Testing the textbook uncertainty estimate for a Coulomb-plus-quadratic potential in five dimensions

(a) A particle in five dimensions has H = −∇² + V with V = r²/2 − 16/r (ħ²/2m = 1). E₀ is its lowest energy. The kinetic energy here is at least (25/4)/⟨r²⟩. Let C be the minimum over s > 0 of F = 25/(4s²) + V(s). Prove or refute the claim E₀ ≥ C.
(b) E₀ is its lowest energy with angular momentum ℓ = 1. The kinetic energy here is at least (49/4)/⟨r²⟩. Let C be the minimum over s > 0 of F = 49/(4s²) + V(s). The rest is as in (a).
(c) E₀ is its lowest energy with angular momentum ℓ = 3. The kinetic energy here is at least (121/4)/⟨r²⟩. Let C be the minimum over s > 0 of F = 121/(4s²) + V(s). The rest is as in (a).

Bounds, including those on C, are rounded outwards (lower ones down, upper ones up). Gaps and percentages come from the rounded numbers as printed.

(a) The ground state has no node, so work among radial states. Here ∇²ψ = ψ″ + 4ψ′/r, with weight r⁴.

Jensen's inequality would settle it if V were convex in r², but −16/r is concave in it. Here F = s²/2 − 16/s + 25/(4s²), and
  s²(F + 199/20) = s⁴/2 + 199s²/20 − 16s + 25/4 = (1/2)(s² − 1/2)² + (512/49)(s − 49/64)² + s²/980 ≥ 0
while F(3/4) = 9/32 − 64/3 + 100/9 = −2863/288 < −9.9409. So C is at most that, and at least −199/20 = −9.95.

The state ψ = e^(−ar) has ⟨rⁿ⁺¹⟩/⟨rⁿ⟩ = (n + 5)/(2a), and kinetic energy a². So ⟨H⟩ = a² + 15/(4a²) − 8a, which has a minimum near a = 4.06, and a = 4 gives E₀ ≤ 16 + 15/64 − 32 = −1009/64 < −15.7656. That is less than C, so the claim is false.

A valid lower bound. For real W(r), integrating ‖ψ′ + Wψ‖² by parts gives H = A†A + U, with A = d/dr + W and U = V + div W − W², where div W = W′ + 4W/r (it is enough to treat ψ that vanish near r = 0). As A†A ≥ 0, E₀ ≥ inf U, and a number lies under U if the difference can be written with no negative term. With W = br + a, U = (1/2 − b²)r² − 2abr + 5b − a² + (4a − 16)/r, and inf U is largest near a = 4.00 and b = 0.0763. For W = r/12 + 4,
  div W = 5/12 + 16/r and W² = r²/144 + 2r/3 + 16
  U = 71r²/144 − 2r/3 − 187/12
  U + 13469/852 = 71r²/144 − 2r/3 + 16/71 = (71/144)(r − 48/71)² ≥ 0
so E₀ ≥ −13469/852 > −15.8087.

So −15.8087 ≤ E₀ ≤ −15.7656, a gap of 0.26% of the kinetic energy (16.4). Numerically (uncertified) E₀ ≈ −15.77031. On the same scale the lower bound misses it by 0.23%, and the upper by 0.029%. C ≈ −9.94320 lies above the numerical E₀ by 36% of that scale.

(b) Writing ψ = rYf(r), with Y a spherical harmonic, makes f a radial function in 7 dimensions, with ∇²f = f″ + 6f′/r and weight r⁶.

Jensen's inequality would settle it if V were convex in r², but −16/r is concave in it. Here F = s²/2 − 16/s + 49/(4s²), and
  s²(F + 38/9) = s⁴/2 + 38s²/9 − 16s + 49/4 = (s − 4/3)²(s²/2 + 4s/3 + 62/9) + 1/324 ≥ 0
while F(4/3) = 8/9 − 12 + 441/64 = −2431/576 < −4.220. So C is at most that, and at least −38/9 > −4.223.

The state f = e^(−ar) has ⟨rⁿ⁺¹⟩/⟨rⁿ⟩ = (n + 7)/(2a), and kinetic energy a². So ⟨H⟩ = a² + 7/a² − 16a/3, which has a minimum near a = 2.94, and a = 3 gives E₀ ≤ 9 + 7/9 − 16 = −56/9 < −6.222. That is less than C, so the claim is false.

A valid lower bound. For real W(r), integrating ‖f′ + Wf‖² by parts gives H = A†A + U, with A = d/dr + W and U = V + div W − W², where div W = W′ + 6W/r (it is enough to treat f that vanish near r = 0). With W = br + a, U = (1/2 − b²)r² − 2abr + 7b − a² + (6a − 16)/r, and inf U is largest near a = 2.67 and b = 0.206. For W = r/5 + 8/3,
  div W = 7/5 + 16/r and W² = r²/25 + 16r/15 + 64/9
  U = 23r²/50 − 16r/15 − 257/45
  U + 19/3 = 23r²/50 − 16r/15 + 28/45 = (16/35)(r − 7/6)² + r²/350 ≥ 0
so E₀ ≥ −19/3 > −6.334.

So −6.334 ≤ E₀ ≤ −6.222, a gap of 1.3% of the kinetic energy (8.59). Numerically (uncertified) E₀ ≈ −6.2465. On the same scale the lower bound misses it by 1.0%, and the upper by 0.29%. C ≈ −4.2205 lies above the numerical E₀ by 24% of that scale.

(c) Writing ψ = r³Yf(r), with Y a spherical harmonic, makes f a radial function in 11 dimensions, with ∇²f = f″ + 10f′/r and weight r¹⁰.

Jensen's inequality would settle it if V were convex in r², but −16/r is concave in it. Here F = s²/2 − 16/s + 121/(4s²), and
  s²(F − 11/8) = s⁴/2 − 11s²/8 − 16s + 121/4 = (s − 9/4)²(s²/2 + 9s/4 + 167/32) + (s − 125/64)² + 63/4096 ≥ 0
while F(7/3) = 49/18 − 48/7 + 1089/196 = 2507/1764 < 1.422. So C is at most that, and at least 11/8 = 1.375.

Take f = φ = r³ e^(−4r), so that f′/φ = 3/r − 4. Averaging over the normalized φ², ⟨rⁿ⁺¹⟩/⟨rⁿ⟩ = (n + 17)/8, so ⟨1/r²⟩ = 4/15, ⟨1/r⟩ = 1/2 and ⟨r²⟩ = 153/32. Then
  kinetic = ⟨16 − 24/r + 9/r²⟩ = 16 − 12 + 12/5 = 32/5
  potential = ⟨r²/2 − 16/r⟩ = 153/64 − 8 = −359/64
and E₀ ≤ 32/5 − 359/64 = 253/320 < 0.791. That is less than C, so the claim is false.

A valid lower bound. For real W(r), integrating ‖f′ + Wf‖² by parts gives H = A†A + U, with A = d/dr + W and U = V + div W − W², where div W = W′ + 10W/r (it is enough to treat f that vanish near r = 0). With W = br + a, U = (1/2 − b²)r² − 2abr + 11b − a² + (10a − 16)/r, and inf U is largest near a = 1.60 and b = 0.429. For W = 5r/12 + 8/5,
  div W = 55/12 + 16/r and W² = 25r²/144 + 4r/3 + 64/25
  U = 47r²/144 − 4r/3 + 607/300
  U − 33/50 = 47r²/144 − 4r/3 + 409/300 = (47/144)(r − 96/47)² + 23/14100 ≥ 0
so E₀ ≥ 33/50 = 0.66.

So 0.660 ≤ E₀ ≤ 0.791, a gap of 2.0% of the kinetic energy (6.43). Numerically (uncertified) E₀ ≈ 0.7610. On the same scale the lower bound misses it by 1.6%, and the upper by 0.47%. C ≈ 1.3945 lies above the numerical E₀ by 9.9% of that scale.